The first gap of the optical superlattice 0.6 cos 4x + 1.5 cos 6x + cos 8x

An atom on the infinite line has H = −d²/dx² + V with V = 0.6 cos 4x + 1.5 cos 6x + cos 8x, of period π, in recoil units. Bound the gap between bands 1 and 2.

Bounds are rounded outwards (lower ones down, upper ones up). Percentages, and bounds on the gap for this V, come from the printed numbers.

V is even, so by Floquet theory gap n lies between the levels aₙ and bₙ that grow out of cos nx and sin nx. Here they are a₁ and b₁, of antiperiod π. Subdividing the period proves V ≥ v = −2.43, against −3.1 from the amplitudes alone.

a₁ is the lowest level among cos x, cos 3x, cos 5x, …, where
V cos x = 0.3 cos 3x + 1.05 cos 5x + 1.25 cos 7x + 0.5 cos 9x
V cos 3x = 0.3 cos x + 0.75 cos 3x + 0.5 cos 5x + 0.3 cos 7x + 0.75 cos 9x + 0.5 cos 11x
V cos 5x = 1.05 cos x + 0.5 cos 3x + 0.3 cos 9x + 0.75 cos 11x + 0.5 cos 13x
V cos 7x = 1.25 cos x + 0.3 cos 3x + 0.3 cos 11x + 0.75 cos 13x + 0.5 cos 15x
Twice the mean of f(H − E)g, for f and g up to cos 7x, is the matrix

  [1 − E, 0.3, 1.05, 1.25]
  [0.3, 9.75 − E, 0.5, 0.3]
  [1.05, 0.5, 25 − E, 0]
  [1.25, 0.3, 0, 49 − E]

At E = 0.9135 its pivots in Gaussian elimination (exact in sign) are 0.0865, 7.80, 10.1 and −0.0785. As one is negative, min–max gives a₁ < 0.9135. On the omitted waves H − E ≥ q² + v − E, where q ≥ 9 is the wave number. So the Schur complement is at least the matrix minus Σ uuᵀ/(q² + v − E), with u each wave's column of couplings. For the lower bound take E = 0.9106:

omitted | u | denominator
cos 9x | (0.5, 0.75, 0.3, 0) | 81 − 2.43 − 0.9106 = 77.6594
cos 11x | (0, 0.5, 0.75, 0.3) | 121 − 2.43 − 0.9106 = 117.6594
cos 13x | (0, 0, 0.5, 0.75) | 169 − 2.43 − 0.9106 = 165.6594
cos 15x | (0, 0, 0, 0.5) | 225 − 2.43 − 0.9106 = 221.6594

The entries that change are
(1, 1): 0.0894 − 0.25/77.6594 ≈ 0.0861808
(1, 2): 0.3 − 0.375/77.6594 ≈ 0.2951712
(1, 3): 1.05 − 0.15/77.6594 ≈ 1.0480685
(2, 2): 8.8394 − 0.5625/77.6594 − 0.25/117.6594 ≈ 8.8300321
(2, 3): 0.5 − 0.225/77.6594 − 0.375/117.6594 ≈ 0.4939156
(2, 4): 0.3 − 0.15/117.6594 ≈ 0.2987251
(3, 3): 24.0894 − 0.09/77.6594 − 0.5625/117.6594 − 0.25/165.6594 ≈ 24.0819512
(3, 4): 0 − 0.225/117.6594 − 0.375/165.6594 ≈ −0.0041760
(4, 4): 48.0894 − 0.09/117.6594 − 0.5625/165.6594 − 0.25/221.6594 ≈ 48.0841117

The pivots become 0.0862, 7.82, 10.1 and 0.0674. As none is negative, a₁ ≥ 0.9106.

b₁ is the lowest level among sin x, sin 3x, sin 5x, …, where
V sin x = −0.3 sin 3x − 0.45 sin 5x + 0.25 sin 7x + 0.5 sin 9x
V sin 3x = −0.3 sin x − 0.75 sin 3x − 0.5 sin 5x + 0.3 sin 7x + 0.75 sin 9x + 0.5 sin 11x
V sin 5x = −0.45 sin x − 0.5 sin 3x + 0.3 sin 9x + 0.75 sin 11x + 0.5 sin 13x
V sin 7x = 0.25 sin x + 0.3 sin 3x + 0.3 sin 11x + 0.75 sin 13x + 0.5 sin 15x
Up to sin 7x the matrix is

  [1 − E, −0.3, −0.45, 0.25]
  [−0.3, 8.25 − E, −0.5, 0.3]
  [−0.45, −0.5, 25 − E, 0]
  [0.25, 0.3, 0, 49 − E]

At E = 0.977 its pivots are 0.0230, 3.36, 3.14 and −1.58. As one is negative, b₁ < 0.977. For the lower bound take E = 0.9732:

omitted | u | denominator
sin 9x | (0.5, 0.75, 0.3, 0) | 81 − 2.43 − 0.9732 = 77.5968
sin 11x | (0, 0.5, 0.75, 0.3) | 121 − 2.43 − 0.9732 = 117.5968
sin 13x | (0, 0, 0.5, 0.75) | 169 − 2.43 − 0.9732 = 165.5968
sin 15x | (0, 0, 0, 0.5) | 225 − 2.43 − 0.9732 = 221.5968

The entries that change are
(1, 1): 0.0268 − 0.25/77.5968 ≈ 0.02357822
(1, 2): −0.3 − 0.375/77.5968 ≈ −0.30483267
(1, 3): −0.45 − 0.15/77.5968 ≈ −0.45193307
(2, 2): 7.2768 − 0.5625/77.5968 − 0.25/117.5968 ≈ 7.26742508
(2, 3): −0.5 − 0.225/77.5968 − 0.375/117.5968 ≈ −0.50608847
(2, 4): 0.3 − 0.15/117.5968 ≈ 0.29872446
(3, 3): 24.0268 − 0.09/77.5968 − 0.5625/117.5968 − 0.25/165.5968 ≈ 24.01934717
(3, 4): 0 − 0.225/117.5968 − 0.375/165.5968 ≈ −0.00417785
(4, 4): 48.0268 − 0.09/117.5968 − 0.5625/165.5968 − 0.25/221.5968 ≈ 48.02150969

The pivots become 0.0236, 3.33, 3.24 and 0.601. As none is negative, b₁ ≥ 0.9732.

So 0.0597 ≤ b₁ − a₁ ≤ 0.0664. With other numbers of waves in each sector:

waves | a₁ | b₁ | uncertainty/gap | time
1 | [0.89, 1.01] | [0.969, 1.001] | 243% | 5 ms
2 | [0.903, 0.990] | [0.972, 0.988] | 165% | 20 ms
3 | [0.908, 0.946] | [0.9731, 0.9784] | 69% | 3 ms
4 | [0.9106, 0.9135] | [0.9732, 0.9770] | 11% | 15 ms
5 | [0.910727, 0.910766] | [0.973331, 0.973342] | 0.080% | 11 ms
6 | [0.910727, 0.910741] | [0.97333145, 0.97333187] | 0.023% | 6 ms
7 | [0.9107280, 0.9107294] | [0.97333145, 0.97333179] | 0.0028% | 7 ms
8 | [0.91072804, 0.91072807] | [0.97333146, 0.97333151] | 0.00013% | 7 ms

The gap therefore lies in [0.06260339, 0.06260347].

A band's Wannier function is centred on x = 0 if its two edges have the same parity, and on π/2 otherwise (Kohn, Zak). Certified with up to 24 waves, and rounded outwards:

band | bottom | top | centre
1 | a₀ ≥ −0.051 | a₁ ≤ 0.911 | 0
2 | b₁ ≥ 0.973 | b₂ ≤ 3.639 | 0
3 | a₂ ≥ 4.223 | b₃ ≤ 8.237 | π/2

Changing one amplitude:

amplitude of cos 8x | a₁ − b₁
−1 | [−0.00659, −0.00658]
0 | [−0.0346, −0.0345]
0.5 | [−0.0486, −0.0485]
1 | [−0.0627, −0.0626]
2 | [−0.0908, −0.0907]
3 | [−0.119, −0.118]